Two qubits with antisymmetric exchange, and two modes with bond coupling

With Pauli matrices X, Y, Z and untruncated oscillators a and b, in units of a's quantum,
H = Z₁ + Z₂ − 0.5(X₁Z₂ − Z₁X₂) + a†a + 0.5b†b + 0.2(X₁Z₂ − Z₁X₂)(a + a†) + 0.25(X₁Z₂ − Z₁X₂)(b + b†).
Bound the ground energy E from below, by sums of squares and by constraints on the ground state's moments.

Bounds are rounded outwards (lower ones down, upper ones up). Gaps and percentages come from the printed numbers.

H is real. A Ritz state with up to 10 quanta gives E ≤ −2.48754610, which is S ≈ 0.251 below the uncoupled level at −2.2361. Dropping the squares A†A with A = 0.2(X₁Z₂ − Z₁X₂) + a and 0.5A†A with A = 0.5(X₁Z₂ − Z₁X₂) + b leaves −0.33 + Z₁ + Z₂ − 0.5(X₁Z₂ − Z₁X₂) + 0.33Y₁Y₂, so E ≥ −2.6621, a gap of 0.70 S.

Any other squares A†A may be dropped too, if what remains acts on the qubits alone. Letting A combine a, a†, b, b† and qubit operators of the same symmetry gives −2.4909, closing 98% of that gap. Further terms in A, the best pair first, with the runners-up in brackets:
Z₁Z₂b and Z₁Z₂b†: −2.4900, 99% closed (in their place, the pair with Z₁b would reach about −2.4901 and that with Z₂b −2.4901).
Z₁Z₂a and Z₁Z₂a†: −2.4891, 99% closed (in their place, the pair with iY₁b would reach about −2.4893 and that with iY₂b −2.4893).

Pruned and rounded, such a certificate is H = R + Σ Qᵢⱼvᵢ†vⱼ, with Q positive semidefinite and given by its lower triangle:
v = (Z₁, Z₂, X₁Z₂, iY₁Z₂, Z₁X₂, iZ₁Y₂, a, a†, b, b†),
Q = [0.109; 0.076, 0.109; 0.14, 0.066, 0.367; −0.183, −0.107, −0.348, 0.378; −0.066, −0.14, −0.196, 0.175, 0.367; 0.107, 0.183, 0.175, −0.201, −0.348, 0.378; −0.029, −0.029, 0.156, −0.052, −0.156, 0.052, 0.989; 0.029, 0.029, 0.044, −0.052, −0.044, 0.052, 0, 0.011; −0.044, −0.044, 0.187, −0.078, −0.187, 0.078, −0.015, 0.005, 0.477; 0.044, 0.044, 0.063, −0.078, −0.063, 0.078, −0.005, 0.015, 0, 0.023].
Expanding reproduces H's terms with oscillators, for example:
X₁Z₂a: 0.156 + 0.044 = 0.2
Z₁X₂a: −0.156 − 0.044 = −0.2
X₁Z₂b: 0.187 + 0.063 = 0.25
Z₁X₂b: −0.187 − 0.063 = −0.25
a†a: 0.989 + 0.011 = 1
b†b: 0.477 + 0.023 = 0.5
Z₁a: −0.029 + 0.029 = 0
Z₂a: −0.029 + 0.029 = 0
Z₁b: −0.044 + 0.044 = 0
Z₂b: −0.044 + 0.044 = 0
What remains is R = −1.742 − 0.132(X₁ − X₂) + 0.304(Z₁ + Z₂) + 0.402X₁X₂ − 0.134(X₁Z₂ − Z₁X₂) + 0.392Y₁Y₂ − 0.152Z₁Z₂, whose lowest eigenvalue gives E ≥ −2.503. This short version closes 91% of the first gap.

Allowing every A that is linear in the oscillators is the same as minimizing ⟨H⟩ over moments of degree 2 with all ⟨A†A⟩ ≥ 0, and gives −2.48754702. An eigenstate also has ⟨[H, O]⟩ = 0.
A ground state has ⟨O†[H, O]⟩ ≥ 0 as well, since O cannot lower its energy. The cases that limit the fourth moments are
O = a²: ⟨0.4(X₁Z₂a†²a − Z₁X₂a†²a) + 2a†²a²⟩ ≤ 0.
O = ab: ⟨0.25(X₁Z₂a†b†a − Z₁X₂a†b†a) + 0.2(X₁Z₂a†b†b − Z₁X₂a†b†b) + 1.5a†b†ab⟩ ≤ 0.
O = b²: ⟨0.5(X₁Z₂b†²b − Z₁X₂b†²b) + b†²b²⟩ ≤ 0.

In the table O runs over the products whose commutator fits the degree, and ⟨Oᵢ†[H, Oⱼ]⟩ is a positive matrix. A row keeps the bound from a subset of its constraints if that came out higher.
constraints | moments | lower bound | gap/S | time
degree 2: squares | 125 | −2.48754702 | 3.7e-6 | 20 ms
and [H, O] | 125 | −2.48754624 | 5.6e-7 | 20 ms
and O†[H, O] | 125 | −2.48754624* | 5.6e-7 | 70 ms
degree 4: squares alone | 571 | −2.48754702 | 3.7e-6 | 0.4 s
and O†[H, O] for O = a², ab, b² | 571 | −2.48754648 | 1.5e-6 | 0.5 s
and [H, O] | 571 | −2.48754615 | 2.0e-7 | 0.7 s
and O†[H, O] | 571 | −2.48754615* | 2.0e-7 | 3 s
*Proved, but the solver was too inaccurate to tell whether these constraints give more.
Squares of degree 4 alone gain nothing, as their quartic terms cannot cancel. The solver's residuals are bounded with the ground state's ‖aᵏψ‖ ≤ 0.4ᵏ and ‖bᵏψ‖ ≤ 1, which follow from taking those powers for O. Maximizing ⟨H⟩ under the last row's constraints gives E ≤ −2.4875459 with no trial state.

With ⟨H⟩ held below the Ritz bound, the sixth row encloses these moments of the equal mixture of ground states:
moment | first row's optimum (uncertified) | proved
⟨Z₁⟩ | −0.739 | [−0.7389, −0.7388]
⟨Z₂⟩ | −0.739 | [−0.7389, −0.7388]
⟨X₁Z₂⟩ | 0.655 | [0.6547, 0.6548]
⟨Z₁X₂⟩ | −0.655 | [−0.6548, −0.6547]
⟨X₁Z₂a⟩ | −0.207 | [−0.2074, −0.2073]
⟨Z₁X₂a⟩ | 0.207 | [0.2073, 0.2074]
⟨X₁Z₂b⟩ | −0.483 | [−0.4835, −0.4834]
⟨Z₁X₂b⟩ | 0.483 | [0.4834, 0.4835]
⟨a²⟩ | 0.083 | [0.0829, 0.0830]